Anticommutation bounds for the Kitaev–Ising model on an 8-site fragment of the face-centred cubic lattice

With Pauli matrices X, Y, Z on 8 sites, H is the sum of
−ZᵢZⱼ − XᵢXⱼ on i–j = 1–2, 3–5, 4–7
−ZᵢZⱼ − YᵢYⱼ on i–j = 1–4, 2–3, 7–8
−2ZᵢZⱼ on i–j = 2–5, 4–8, 6–7
Bound its lowest eigenvalue E₀.

Bounds, including those on the stars' eigenvalues, are rounded outwards (lower ones down, upper ones up). Percentages come from the printed bounds.

The 15 terms alone give E₀ ≥ −12×1 − 3×2 = −18. If strings P anticommute in pairs, (Σ cP)² = Σ c². Split H into such groups, and add up their minima:
  −X₁X₂ − Y₂Y₃ − 2Z₂Z₅ ≥ −√6
  −X₃X₅ − Z₂Z₃ ≥ −√2
  −X₄X₇ − Y₇Y₈ − 2Z₆Z₇ ≥ −√6
  −Y₁Y₄ − 2Z₄Z₈ ≥ −√5
  the 5 terms left, one by one, ≥ −5
So E₀ ≥ −5×1 − 2×√6 − √2 − √5 ≥ −13.550.

Halving some terms between two groups does better:
  −Z₁Z₂ − 0.5Y₁Y₄ ≥ −√1.25
  −0.5X₁X₂ − Z₁Z₄ ≥ −√1.25
  −0.5X₁X₂ − Z₂Z₃ ≥ −√1.25
  −Z₃Z₅ − 0.5Y₂Y₃ ≥ −√1.25
  −X₃X₅ − 0.5Y₂Y₃ − 2Z₂Z₅ ≥ −√5.25
  −Z₄Z₇ − 0.5Y₁Y₄ ≥ −√1.25
  −0.5X₄X₇ − 0.5Y₇Y₈ − 2Z₄Z₈ ≥ −√4.5
  −0.5X₄X₇ − 0.5Y₇Y₈ − 2Z₆Z₇ ≥ −√4.5
  −Z₇Z₈ ≥ −1
So E₀ ≥ −5×√1.25 − √5.25 − 2×√4.5 − 1 ≥ −13.125.

Or split H into stars, each with half of each of one site's bonds. Their lowest eigenvalues are at least −1.367 for {1,3}, −2.159 for {2,4,7}, −1.619 for {5,8} and −1 for {6}, so E₀ ≥ −13.449.

From above, take a stabilizer state with Z₁Z₂ = Z₃Z₅ = Z₄Z₇ = Z₁Z₄ = Z₂Z₃ = Z₇Z₈ = Z₆Z₇ = +1. Then Z₂Z₅ = Z₃Z₅·Z₂Z₃ = +1 and Z₄Z₈ = Z₄Z₇·Z₇Z₈ = +1. The other 6 terms average 0, as each anticommutes with one of these (X₁X₂ with Z₁Z₄, X₃X₅ with Z₂Z₃, X₄X₇ with Z₁Z₄, Y₁Y₄ with Z₁Z₂, Y₂Y₃ with Z₁Z₂, Y₇Y₈ with Z₄Z₇). So E₀ ≤ −3×2 − 6×1 = −12.

Diagonalization certifies −12.73336 ≤ E₀ ≤ −12.73335. Relative to that upper bound, the groups are 3.1% off, the stars 5.6% and the stabilizer state 5.8%. A moment bound minimizes ⟨H⟩ requiring only ⟨O†O⟩ ≥ 0, for O in the span of 1 and:
  the 24 single Paulis (70 moments after symmetry): no gain over −18
  the 15 terms, knowing only which anticommute (Lovász): E₀ ≥ −13.043, 2.4% off
  the terms, with their true products (91 moments): E₀ ≥ −13.037, 2.4% off
  + all strings on a site or bond (469 moments, 0.2 s): E₀ ≥ −12.842, 0.85% off
  + products of touching terms (659 moments, 0.4 s): E₀ ≥ −12.7363, 0.023% off
  + products of any two terms (1075 moments, 0.9 s): E₀ ≥ −12.73336, <0.001% off

Uncertified means of each type of term:
term | Lovász | last relaxation | a ground state
ZZ on 1–2, 3–5, 4–7 | 0.952 | 0.956 | 0.956
XX | 0.354 | 0.267 | 0.267
ZZ on 1–4, 2–3, 7–8 | 0.927 | 0.940 | 0.940
YY | 0.306 | 0.223 | 0.223
ZZ on 2–5, 4–8, 6–7 | 0.904 | 0.929 | 0.929